Density-matrix bounds for PF₂⁻ as F1–P–F2 bends, (4e, 4o)

The model geometry is C2v, with these bond lengths in Å: each P–F 1.71. Angle: F1–P–F2 97°. From there the angle F1–P–F2 is set to θ = 75°, 90°, 105°, 120°, 135°, 150°, 165° and 180°. At each point H is the Coulomb Hamiltonian of 4 electrons in the 4 natural orbitals of a ¹A₁ CASSCF/cc-pVDZ solution, with 15 inner orbitals (7 a₁, 1 a₂, 3 b₁, 4 b₂) kept full. This finite model is defined by its integrals in double precision, and its lower bounds say nothing about the continuum.

Orbitals at 90° (C2v labels; main atomic weights):
1 (a₁): σ(P–F); F 2p 71%, P 3p 22%
2 (b₂): σ(P–F); F 2p 78%, P 3p 14%
3 (a₁): σ*(P–F); P 3p 48%, F 2p 17%, non-valence 20%
4 (b₂): σ*(P–F); P 3p 51%, F 2p 11%, non-valence 34%

E(θ) is H's lowest singlet eigenvalue, in millihartree (mEh) from −539.618 hartree. The correlation energy will mean its depth below the restricted Hartree–Fock solution of H that is reached from Φ, the closed-shell determinant of these orbitals with most weight in that state. How do the lower bounds hold up along this path, and do MP2 or coupled cluster fall below them?

Energy bounds are rounded outwards (lower ones down, upper ones up), and MP2, CCSD and CCSD(T) energies towards E. The bounds' gaps, and the percentages that follow, come from the printed numbers, and are rounded up where marked ≤.

⟨H⟩ is linear in the one- and two-electron density matrices (the moments), so its minimum under conditions that every state obeys is a lower bound, here certified in interval arithmetic. The minimizing moments are called the optimum. With annihilators a, occupations n = a†a and their total N, ⟨B†B⟩ ≥ 0 for any linear combination B of monomials aa (D), a†a† (Q) or a†a (G). For aaa (T1) or a†aa (T2), the three-electron terms cancel in ⟨B†B + BB†⟩ ≥ 0. The moments are spin-invariant, and obey the sum rules ⟨X(N − 4)⟩ = ⟨XS_z⟩ = 0 for X = 1 or a†a.

Full CI gives the trial state Ψ (¹A₁), which is numerically exact, so the gaps below are the lower bounds' own slack.
θ | natural occupations | weight of Φ | correlation energy | E ≤
75° | 1.98 1.98 0.02 0.02 | 0.98 | 42.5 | −18.898
90° | 1.98 1.98 0.02 0.02 | 0.98 | 41.6 | −41.814
105° | 1.98 1.98 0.02 0.02 | 0.98 | 41.7 | −39.788
120° | 1.98 1.98 0.02 0.02 | 0.98 | 42.1 | −24.756
135° | 1.98 1.98 0.02 0.02 | 0.98 | 41.9 | −2.148
150° | 1.98 1.98 0.02 0.02 | 0.98 | 40.4 | 23.161
165° | 1.98 1.98 0.02 0.02 | 0.98 | 37.0 | 44.909
180° | 1.99 1.99 0.02 0.01 | 0.99 | 32.7 | 55.446

Lower bounds, with each gap as a share of the correlation energy:
θ | DQ | DQG | DQG+T1 | DQG+T1+T2
75° | −33.41 (34%) | −18.985 (0.20%) | −18.906 (0.019%) | −18.899 (≤ 0.0024%)
90° | −54.33 (30%) | −41.882 (0.16%) | −41.817 (0.0072%) | −41.815 (≤ 0.0025%)
105° | −51.49 (28%) | −39.849 (0.15%) | −39.791 (0.0072%) | −39.789 (≤ 0.0024%)
120° | −35.74 (26%) | −24.814 (0.14%) | −24.758 (≤ 0.0048%) | −24.757 (≤ 0.0024%)
135° | −12.01 (24%) | −2.202 (0.13%) | −2.151 (0.0072%) | −2.149 (≤ 0.0024%)
150° | 13.75 (23%) | 23.123 (0.094%) | 23.159 (≤ 0.0050%) | 23.160 (≤ 0.0025%)
165° | 34.49 (28%) | 44.862 (0.13%) | 44.907 (≤ 0.0055%) | 44.908 (≤ 0.0028%)
180° | 46.66 (27%) | 55.338 (0.33%) | 55.444 (≤ 0.0062%) | 55.445 (≤ 0.0031%)
mean seconds | 0.04 | 0.06 | 0.08 | 0.1

Next is the DQG optimum, uncertified. An eigenvalue is the least value of a condition's mean square over B with coefficients of norm 1 (– if above −10⁻⁵).
θ | DQG gap | largest difference from Ψ's occupations | T1 eigenvalue | T2 eigenvalue | gap closed by T1
75° | 0.087 | 0.0002 | −0.00022 | −0.00037 | 91%
90° | 0.068 | 0.0002 | −0.00014 | −0.00024 | 96%
105° | 0.061 | 0.0002 | −0.00013 | −0.00021 | 95%
120° | 0.058 | 0.0003 | −0.00012 | −0.00020 | 97%
135° | 0.054 | 0.0002 | −0.00011 | −0.00018 | 94%
150° | 0.038 | 0.0001 | −0.00007 | −0.00013 | 95%
165° | 0.047 | 0.0001 | −0.00009 | −0.00015 | 96%
180° | 0.108 | 0.0001 | −0.00013 | −0.00022 | 98%

At 90°, Ψ has the leading weights |2200⟩ 0.980, |1111⟩ 0.0094, |0220⟩ 0.0032 (digits are occupations of that point's natural orbitals, in order). The DQG optimum violates T1, for example on orbitals 1, 2 [σ(P–F)] and 3, 4 [σ*(P–F)]. Take B₁ = a₃↑a₂↓a₂↑ and B₂ = a₄↑a₂↓a₁↑ (braces are anticommutators).
rounded mean of | Ψ | DQG
{B₁†, B₁} = n₂↑n₂↓n₃↑ + (1−n₂↑)(1−n₂↓)(1−n₃↑) = 1 − n₂↑ − n₂↓ − n₃↑ + n₂↑n₂↓ + n₂↑n₃↑ + n₂↓n₃↑ | 0.00537 | 0.00629
{B₂†, B₂} = n₁↑n₂↓n₄↑ + (1−n₁↑)(1−n₂↓)(1−n₄↑) | 0.00482 | 0.00433
{B₁†, B₂} = [n₂↓ + (1−n₂↓)]a†₂↑a†₃↑a₄↑a₁↑ = a†₂↑a†₃↑a₄↑a₁↑ | −0.00507 | −0.00528
In the last column the cross term's size exceeds the Cauchy–Schwarz limit √(0.00629×0.00433) = 0.00522. For B = 4B₁ + 5B₂, ⟨B†B + BB†⟩ = 16×0.00629 + 25×0.00433 − 40×0.00528 = −0.00231, against 0.00362 in Ψ. Alone, this 2×2 block gives E ≥ −41.860, closing 32% of the gap.

At 180°, where the DQG gap is largest in mEh, Ψ has the leading weights |2200⟩ 0.988, |1111⟩ 0.0051, |2020⟩ 0.0039. The DQG optimum violates T1, for example on orbitals 1 [σ(P–F)] and 2, 3 [σ*(P–F)]. Take B₁ = a₃↑a₂↓a₁↑ and B₂ = a₃↓a₂↑a₁↑.
rounded mean of | Ψ | DQG
{B₁†, B₁} = n₁↑n₂↓n₃↑ + (1−n₁↑)(1−n₂↓)(1−n₃↑) = 1 − n₁↑ − n₂↓ − n₃↑ + n₁↑n₂↓ + n₁↑n₃↑ + n₂↓n₃↑ | 0.00232 | 0.00191
{B₂†, B₂} = n₁↑n₂↑n₃↓ + (1−n₁↑)(1−n₂↑)(1−n₃↓) | 0.00002 | 0.00000
{B₁†, B₂} = [n₁↑ + (1−n₁↑)]a†₂↓a†₃↑a₃↓a₂↑ = a†₂↓a†₃↑a₃↓a₂↑ | 0.00019 | 0.00033
In the last column B₂ has a mean square of about zero, which by Cauchy–Schwarz leaves no room for such a cross term. For B = B₁ − 4B₂, ⟨B†B + BB†⟩ = 0.00191 + 16×0.00000 − 8×0.00033 = −0.00073, against 0.00112 in Ψ. Alone, this 2×2 block gives E ≥ 55.363, closing 23% of the gap.

MP2, CCSD (iterated from the CISD amplitudes) and CCSD(T) are floating-point values for the same H, on the restricted Hartree–Fock solution that Φ relaxes to. A value below a lower bound is marked with the first rung that shows it. A ? means that the printed bounds do not decide. Unmarked values lie above E.
θ | HOMO–LUMO gap (hartree) | MP2 | CCSD | CCSD(T)
75° | 1.43 | −5.8 | −18.893 | −18.901 < DQG+T1+T2
90° | 1.43 | −29.1 | −41.810 | −41.815 ?
105° | 1.38 | −27.1 | −39.786 | −39.790 < DQG+T1+T2
120° | 1.30 | −11.9 | −24.756 ? | −24.758 < DQG+T1+T2
135° | 1.25 | 10.7 | −2.151 < DQG+T1+T2 | −2.151 < DQG+T1+T2
150° | 1.27 | 35.3 | 23.159 < DQG+T1+T2 | 23.159 < DQG+T1+T2
165° | 1.43 | 55.5 | 44.911 | 44.908 ?
180° | 1.50 | 64.2 | 55.465 | 55.449
CCSD(T) is below this H's exact energy at 75°, 105°, 120°, 135° and 150°, at 75° by at least −18.899 − (−18.901) = 0.002 mEh (0.0047% of the correlation energy). CCSD is below this H's exact energy at 135° and 150°, at 135° by at least −2.149 − (−2.151) = 0.002 mEh (0.0048% of the correlation energy).

One point's lower bound and another's upper bound enclose E(180°) − E(90°), which the trial energies put at 97.26.
conditions | at least | at most | width over that
DQG | 55.338 − (−41.814) = 97.152 | 55.446 − (−41.882) = 97.328 | 0.18%
DQG+T1 | 55.444 − (−41.814) = 97.258 | 55.446 − (−41.817) = 97.263 | 0.0051%
DQG+T1+T2 | 55.445 − (−41.814) = 97.259 | 55.446 − (−41.815) = 97.261 | 0.0021%
DQG proves that 90° is the lowest of these points in this orbital space, whereas DQ cannot rule out 105°.